Two electrons and a repulsive charge in a hard sphere of radius 2

In atomic units two electrons have H = −½∇₁² − ½∇₂² + 2/r₁ + 2/r₂ + 1/r₁₂, in the continuum ball r < 2, with ψ = 0 at its wall. Enclose E, the lowest ³S level.

Bounds are rounded outwards (lower ones, floors and orbital energies down, and upper ones and Ritz values up). Gaps and differences come from the printed numbers.

Inside the ball 1/r₁₂ ≥ 0.25, which leaves independent electrons. Their orbitals, bounded by local energies and named as in hydrogen, put floors under the first levels. The last column is an estimate from above, from the largest basis below.
level | orbitals | their energies | floor | Ritz value
1 | 1s 2s | 3.372, 7.822 | 11.444 | 11.888
2 | 2p 3p | 4.304, 9.748 | 14.302 | 14.823
3 | 1s 3s | 3.372, 14.460 | 18.082 | 18.578
4 | 3d 4d | 5.758, 12.349 | 18.357 | 18.883
Given a floor ρ under level 2, Temple's inequality is E ≥ ⟨H⟩ − variance/(ρ − ⟨H⟩) for ⟨H⟩ < ρ. Lehmann's method optimizes it, and can use any later floor that exceeds the previous level's Ritz value, as at levels 2 and 3.

Let x₁, x₂ and x₁₂ be the distances in units of the radius. Trial functions are (1 − x₁)(1 − x₂) times a polynomial Q in them.
Q = x₁ − x₂ has, in the unit ball, ⟨−½∇₁²⟩ = 13, ⟨1/x₁⟩ = 3 and ⟨1/x₁₂⟩ = 49/33. In H these count 0.5, 2 and 0.5 times, for both electrons. So ⟨H⟩ ≈ 6.5000 + 6.0000 + 0.7424, and E ≤ 13.243. With variance 45.57, Temple subtracts 45.57/1.060: E ≥ −29.8, which is weaker than level 1's floor.
Q = (x₁² − x₂²) has ⟨−½∇₁²⟩ = 301/22, ⟨1/x₁⟩ = 28/11 and ⟨1/x₁₂⟩ = 4333/3146. So ⟨H⟩ ≈ 6.8409 + 5.0909 + 0.6887, and E ≤ 12.621. With variance 27.01, Temple subtracts 27.01/1.682: E ≥ −3.5, which is weaker than level 1's floor.
Q = −2(x₁ − x₂) + 6(x₁² − x₂²) + (x₁x₁₂ − x₂x₁₂) − 5(x₁³ − x₂³) + 5(x₁²x₂ − x₁x₂²) has ⟨−½∇₁²⟩ = 235911/17915, ⟨1/x₁⟩ = 42356/17915 and ⟨1/x₁₂⟩ = 23892/17915. So ⟨H⟩ ≈ 6.5842 + 4.7286 + 0.6668, and E ≤ 11.980. With variance 4.937, Temple subtracts 4.937/2.322: E ≥ 9.85, which is weaker than level 1's floor.

All Q up to a given degree, with gaps relative to ⟨1/r₁₂⟩ ≈ 0.674:
degree | functions | level whose floor is used | Lehmann lower | Ritz upper | relative gap | seconds, given the integrals
1 | 1 | 2 | −30 | 13.3 | 64 | 0.005
2 | 3 | 2 | 2.9 | 12.54 | 14 | 0.008
3 | 7 | 2 | 10.9 | 11.970 | 1.6 | 0.008
4 | 13 | 3 | 11.78 | 11.906 | 0.19 | 0.009
5 | 22 | 3 | 11.876 | 11.8891 | 0.019 | 0.01
7 | 50 | 3 | 11.88723 | 11.887454 | 3.3e-4 | 0.01
9 | 95 | 3 | 11.8874400 | 11.887441330 | 2.0e-6 | 0.02
11 | 161 | 3 | 11.8874412765 | 11.8874412818 | 7.9e-9 | 0.03
The first of these printed bounds to beat the floor 11.444 is at degree 4.

At degree 5, keeping only some powers of x₁₂, with the best Ritz value standing for E:
powers | functions | Lehmann | Ritz | E − Lehmann | Ritz − E
0 only | 9 | 11.835 | 11.906 | 0.052 | 0.019
0, 2, 4 | 14 | 11.874 | 11.8900 | 0.013 | 0.0026
0, 1 | 15 | 11.876 | 11.8891 | 0.011 | 0.0017

The best function's kinetic energy is 6.630, and the central charge contributes 4.583 (uncertified). As the radius varies:
radius | lower | upper
1.2 | 27.00202 | 27.00203
1.6 | 16.90733 | 16.90734
2 | 11.88744 | 11.88745
2.4 | 8.97566 | 8.97567